Casimir bounds for spins 1 on a centred wheel with 6 spokes

All 7 sites have spin s = 1. H = Σ J Sᵢ·Sⱼ over 12 bonds:
J = 3 on 1–2, 1–6, 2–3, 3–4, 4–5, 5–6
J = 1 on 1–7, 2–7, 3–7, 4–7, 5–7, 6–7
Bound E₀, the lowest of its 2187 energies, by splitting H into solvable pieces.

Bounds are rounded outwards (lower ones down, upper ones up). Gaps, the slack and its shares come from the printed numbers.

If H is a sum of pieces, E₀ is at least the sum of their lowest eigenvalues. S(A) sums the spins on the sites A, so S(A)² = Σ s(s+1) + 2Σ Sᵢ·Sⱼ. Two such spins of sizes a and b, coupled to c (written a ⊗ b → c), have S(A)·S(B) = [c(c+1) − a(a+1) − b(b+1)]/2. Images are under the 12 symmetries generated by (2 6)(3 5) and (1 2 3 4 5 6).

Minimizing each bond, E₀ ≥ −6×3×1×(1 + 1) − 6×1×(1 + 1) = −48. That would need S₇·S(1…6) = −6×2 = −12, below its minimum −7.

A star is a site with some of its neighbours. A linear program shares the couplings among stars:
  S₁·S(2,6,7) ≥ −1×(3 + 1) = −4; likewise S₂·S(1,3,7), S₃·S(2,4,7), S₄·S(3,5,7), S₅·S(4,6,7) and S₆·S(1,5,7)
  0.5 S₁·S(2,6) ≥ −0.5×1×(2 + 1) = −1.5; likewise S₂·S(1,3), S₃·S(2,4), S₄·S(3,5), S₅·S(4,6) and S₆·S(1,5)
Pairs in several pieces get their full J: 2×1 + 2×0.5 = 3 on 1–2 (and pairs equivalent by symmetry). So E₀ ≥ −6×4 − 6×1.5 = −33. No weights do better: ⟨Sᵢ·Sⱼ⟩ = −1.5 on 1–2, 1–6, 2–3, 3–4, 4–5, 5–6; −1 on 1–7, 2–7, 3–7, 4–7, 5–7, 6–7 obeys all such inequalities at this energy. But it makes S(1,2,7)² = 6 + 2×(−1.5 − 2×1) = −1, below its minimum 0.

Adding triangles:
  1.25 S₁·S(2,6) ≥ −1.25×1×(2 + 1) = −3.75; likewise S₂·S(1,3), S₃·S(2,4), S₄·S(3,5), S₅·S(4,6) and S₆·S(1,5)
  0.25 S(1,2,7)² ≥ 0; likewise S(1,6,7)², S(2,3,7)², S(3,4,7)², S(4,5,7)² and S(5,6,7)²
Pairs in several pieces get their full J: 2×1.25 + 0.5 = 3 on 1–2; 2×0.5 = 1 on 1–7 (and pairs equivalent by symmetry). Subtract the squares' s(s+1) terms, 4.5×2 = 9. So E₀ ≥ −6×3.75 − 9 = −31.5. Bicliques such as S(1,3)·S(2,7) gain nothing.

S(A)², S(B)² and S(A)·S(B) commute, so mixed pieces are solvable too, bonded or not:
  S₇·S(1…6) + S(1…6)² is least at 1 ⊗ 1 → 0: (−2) + 2 = 0
  −S₁·S(3,4,5) + 0.25 S(3,4,5)² is least at 1 ⊗ 2 → 3: −2 + 0.25×6 = −0.5 [6 images]
  −0.5 S₁·S₃ ≥ −0.5×1×1 = −0.5; likewise S₁·S₅, S₂·S₄, S₂·S₆, S₃·S₅ and S₄·S₆
Pairs in several pieces get their full J: 2 + 2×0.5 = 3 on 1–2; 2 + 0.5 − 0.5 − 2×1 = 0 on 1–3; 2 − 2×1 = 0 on 1–4 (and pairs equivalent by symmetry). Subtract the squares' s(s+1) terms, 10.5×2 = 21. So E₀ ≥ −6×0.5 − 6×0.5 − 21 = −27.

Any state's mean energy bounds E₀ from above. A collinear state with 2, 4, 6 down frustrates 1–7, 3–7, 5–7 and gives −6×3 − 3×1 + 3×1 = −18. In a coupled state Sᵢ acts as gᵢS(A) (projection theorem), with g = 1 at first. Joining A to B adds the energy K times the product S(A)·S(B), where K = Σ J gᵢgⱼ over the bonds between them:
  Align S(1,3) to 2: g = 1/2.
  Align S(4,6) to 2: g = 1/2.
  S(4,6) with S₅, 2 ⊗ 1 → 1: product (2 − 6 − 2)/2 = −3, K = 2×3×(1/2) = 3, energy −9; g scales by (6 − 3)/2 = 3/2 and −1/2.
  S₂ with S(4,5,6), 1 ⊗ 1 → 2: product (6 − 2 − 2)/2 = 1, K = 0, energy 0; g scales by 1/2 and 1/2.
  S(1,3) with S(2,4,5,6), 2 ⊗ 2 → 0: product (0 − 6 − 6)/2 = −6, K = 2×3×(1/2)×(1/2) + 2×3×(3/8)×(1/2) = 2.625, energy −15.75.
So E₀ ≤ −9 − 15.75 = −24.75, with S = 1 carried by S₇.

method | certified E₀ | relative gap to −25.852
12 bonds | ≥ −48.000 | 86%
+ 81 stars | ≥ −33.000 | 28%
+ 6 triangles | ≥ −31.500 | 22%
+ 6 bicliques | ≥ −31.500 | 22%
13 pieces as above | ≥ −27.000 | 4.4%
SDP, ⟨O†O⟩ ≥ 0 for O linear in the spins (4 moments, <0.1 s) | ≥ −36.501 | 41%
SDP, O quadratic (34 moments, <0.1 s) | ≥ −26.261 | 1.6%
collinear | ≤ −18.000 | 30%
coupled | ≤ −24.750 | 4.3%
diagonalization (blocks ≤ 105, <0.1 s) | −25.853 to −25.852 | 0

Uncertified ⟨Sᵢ·Sⱼ⟩, averaged over images, in the ground state (coupled state in brackets): −1.436 (−1.375) on 1–2, 0.000 (0.000) on 1–7. The last split's slack, −25.852 + 27 = 1.148, divides among its pieces by how far their means in that state (from unrounded correlations) exceed their minima:
piece | mean | minimum | share with images
−S₁·S(3,4,5) + 0.25 S(3,4,5)² | −0.376 | −0.5 | 65%
−0.5 S₁·S₃ | −0.433 | −0.5 | 35%
S₇·S(1…6) + S(1…6)² | 0 | 0 | 0%

Diagonalization finds S = 1 for the ground state. It puts other total spins, led by 0, above −25.691, so at least 0.161 higher.